Barta's bound for the XXZ model on a tetrahedron with a site inserted in each edge

For 10 spins 1/2, H = Σ (SᵢˣSⱼˣ + SᵢʸSⱼʸ + 0.5 SᵢᶻSⱼᶻ) over 12 bonds: 1–5, 1–6, 1–7, 2–5, 2–8, 2–9, 3–6, 3–8, 3–10, 4–7, 4–9, 4–10. Bound the lowest energy E with total Sᶻ = 0, and the step from E to the lowest energy with Sᶻ = 1.

Bounds are rounded outwards (lower ones down, upper ones up) unless marked “about”. Errors and the step's range come from the printed bounds.

Rotating the sublattice {1,2,3,4} by π about z (Marshall) makes every exchange element −1/2, so E ≥ min Hψ/ψ for any ψ > 0 on the 252 configurations with 5 spins down. If a counts antiparallel bonds, ψ = 1 has Hψ/ψ = 1.5 − 0.75a. As a is at most 10 and averages 12×2×5×5/(10×9) = 20/3, −6 ≤ E ≤ −3.500.

Take ψ = tᵃ with t = 1.22. Exchanging an antiparallel bond's spins adds −½t^(the change in a) to the diagonal energy. The worst configuration at each a:
a | configurations | down spins of the worst | Hψ/ψ
10 | 12 | {1…5} | −1 − ½(4t⁻¹ + 6t⁻³) ≥ −4.292
9 | 24 | {2…6} | −0.75 − ½(2t + 5t⁻¹ + 2t⁻³) ≥ −4.570
8 | 36 | {3,4,5,7,8} | −0.5 − ½(4t + 4t⁻¹) ≥ −4.580
7 | 72 | {1,2,3,7,8} | −0.25 − ½(t³ + 2t + 4t⁻¹) ≥ −4.018
6 | 48 | {1,3,5,7,8} | −½(t³ + 4t + t⁻¹) ≥ −3.758
5 | 24 | {1,2,3,5,6} | 0.25 − ½(t³ + 2t + 2t⁻¹) ≥ −2.698
4 | 36 | {1,2,5,7,8} | 0.5 − ½(4t³) ≥ −3.132
So E ≥ −4.580. Raising t worsens the row a = 8, and lowering it a = 9. Numerically, those values of a hold 24% and 28% of the true state's weight.

For comparison, a star of d bonds with Sᶻ = m has its lowest level at −Δ/4 − ½√((d+1)²/4 + (Δ² − 1)m²) if |m| ≤ (d − 1)/2, where Δ = 0.5 is the zz coupling. Its polarized states, at Δd/4, lie higher. H is the sum of the stars of 3 bonds around {1,2,3,4}, with the minima −0.125 − 4/4, so E ≥ −4×1.125 = −4.5.

The eigenvector certifies −4.14879 ≤ E ≤ −4.14878. Barta's and Rayleigh's bounds, each optimized, with parameters counted after symmetry and errors relative to that upper end:
  tᵃ (1 parameter): −4.578 (10%) and −4.111 (0.91%)
  + pairs at distance 2 (3 parameters): −4.214 (1.6%) and −4.14838 (0.0096%)
  + all pairs (3 parameters): −4.214 (1.6%) and −4.14838 (0.0096%)
Rayleigh's best t is about 1.340, and at its unrounded value Barta's bound is about −4.67.

With 4 spins down, such functions give [−4.146, −3.977]. So by them alone the step lies between −4.146 + 4.14838 = 0.00238 and −3.977 + 4.214 = 0.237. That sector's eigenvector certifies [−4.00032, −4.00031], and the two eigenvectors narrow the difference to [0.14846, 0.14848].